A relativistic kinetic energy with a quadratic-plus-quartic potential in three dimensions

(a) A particle in three dimensions has H = √(p² + M²) + V with M = 0 and V = r⁴ + r²/4 (ħ = c = 1). Enclose its lowest energy E₀ with angular momentum ℓ = 2.
(b) As in (a), with V = 2r⁴ + r²/4.
(c) As in (a), with V = 9r⁴ + r²/4.

Bounds are rounded outwards (lower ones down, upper ones up), and Kato's constant is rounded down. Gaps and percentages come from the rounded numbers as printed.

(a) Writing ψ = r²Yf(r), with Y a spherical harmonic, makes f a radial function in 7 dimensions, on which |p| acts as it does there. As e^(−t|p|) preserves positivity, Barta's |p| ≥ (|p|φ)/φ holds for φ > 0. On the Poisson kernel b(b² + r²)^(−4), and on its integral over b, |p| acts as −∂/∂b.

Kato's inequality has the constant 8/π > 5/2 here, so |p| ≥ (5/2)/r. With U = V + (5/2)/r,
  r(U − 181/50) = r⁵ + r³/4 − 181r/50 + 5/2 = (r − 9/10)²(r³ + 9r²/5 + 67r/25 + 11813/5500) + (67/55)(r − 79/100)² ≥ 0
so E₀ ≥ 181/50 = 3.62.

φ = (1 + r²)^(−3) gives |p| ≥ 6/(1 + r²). With U = V + 6/(1 + r²),
  (r² + 1)(U − 25/6) = r⁶ + 5r⁴/4 − 47r²/12 + 11/6 = (r² − 4/5)²(r² + 57/20) + r²/300 + 7/750 ≥ 0
so E₀ ≥ 25/6 > 4.16.

φ = (1 + r²)^(−4) gives |p| ≥ (7 − r²)/(1 + r²). With U = V + (7 − r²)/(1 + r²),
  (r² + 1)(U − 106/25) = r⁶ + 5r⁴/4 − 499r²/100 + 69/25 = r²(r² − 9/10)² + (61/20)(r² − 58/61)² + 4/1525 ≥ 0
so E₀ ≥ 106/25 = 4.24.

Upper bound. The state f = e^(−a²r²/2) has ⟨H⟩ = 16a/(5√π) + 63/(4a⁴) + 7/(8a²). That is least near a = 2.08, and a = 2 gives E₀ ≤ 32/(5√π) + 63/64 + 7/32 = 77/64 + 32/(5√π) < 4.82.

So 4.24 ≤ E₀ ≤ 4.82, a gap of 12% of the height above M + min V (4.79). Numerically (uncertified) E₀ ≈ 4.794. On the same scale the lower bounds 3.62, 4.16 and 4.24 miss it by 25%, 13% and 12%, and the upper by 0.54%.

(b) Kato's inequality has the constant 8/π > 5/2 here, so |p| ≥ (5/2)/r. With U = V + (5/2)/r,
  r(U − 4) = 2r⁵ + r³/4 − 4r + 5/2 = (r − 3/4)²(2r³ + 3r² + 29r/8 + 11/4) + (r − 245/256)² + 2439/65536 ≥ 0
so E₀ ≥ 4.

φ = (4/9 + r²)^(−3) gives |p| ≥ 4/(4/9 + r²). With U = V + 4/(4/9 + r²),
  (9r² + 4)(U − 37/8) = 18r⁶ + 41r⁴/4 − 325r²/8 + 35/2 = 18r²(r² − 3/4)² + (149/4)(r² − 203/298)² + 511/2384 ≥ 0
so E₀ ≥ 37/8 > 4.62.

φ = (1 + r²)^(−4) gives |p| ≥ (7 − r²)/(1 + r²). With U = V + (7 − r²)/(1 + r²),
  (r² + 1)(U − 29/6) = 2r⁶ + 9r⁴/4 − 67r²/12 + 13/6 = (r² − 2/3)²(2r² + 39/8) + r⁴/24 + r²/36 ≥ 0
so E₀ ≥ 29/6 > 4.83.

Upper bound. The state f = e^(−a²r²/2) has ⟨H⟩ = 16a/(5√π) + 63/(2a⁴) + 7/(8a²). That is least near a = 2.37, and a = 5/2 gives E₀ ≤ 8/√π + 504/625 + 7/50 = 1183/1250 + 8/√π < 5.46.

So 4.83 ≤ E₀ ≤ 5.46, a gap of 12% of the height above M + min V (5.43). Numerically (uncertified) E₀ ≈ 5.426. On the same scale the lower bounds 4.00, 4.62 and 4.83 miss it by 26%, 15% and 11%, and the upper by 0.63%.

(c) Kato's inequality has the constant 8/π > 5/2 here, so |p| ≥ (5/2)/r. With U = V + (5/2)/r,
  r(U − 43/8) = 9r⁵ + r³/4 − 43r/8 + 5/2 = (r − 7/12)²(9r³ + 21r²/2 + 3222r/343 + 360/49) + 241r³/5488 + 185r²/4704 ≥ 0
so E₀ ≥ 43/8 > 5.37.

φ = (1/4 + r²)^(−3) gives |p| ≥ 3/(1/4 + r²). With U = V + 3/(1/4 + r²),
  (4r² + 1)(U − 49/8) = 36r⁶ + 10r⁴ − 97r²/4 + 47/8 = 36r²(r² − 1/3)² + 34(r² − 113/272)² + 15/2176 ≥ 0
so E₀ ≥ 49/8 > 6.12.

φ = (4/9 + r²)^(−4) gives |p| ≥ (14/3 − 3r²/2)/(4/9 + r²). With U = V + (14/3 − 3r²/2)/(4/9 + r²),
  (9r² + 4)(U − 158/25) = 81r⁶ + 153r⁴/4 − 3469r²/50 + 418/25 = (r² − 2/5)²(81r² + 2061/20) + r²/10 + 29/125 ≥ 0
so E₀ ≥ 158/25 = 6.32.

Upper bound. The state f = e^(−a²r²/2) has ⟨H⟩ = 16a/(5√π) + 567/(4a⁴) + 7/(8a²). That is least near a = 3.18, and a = 3 gives E₀ ≤ 48/(5√π) + 7/4 + 7/72 < 7.27.

So 6.32 ≤ E₀ ≤ 7.27, a gap of 13% of the height above M + min V (7.20). Numerically (uncertified) E₀ ≈ 7.203. On the same scale the lower bounds 5.37, 6.12 and 6.32 miss it by 25%, 15% and 12%, and the upper by 0.93%.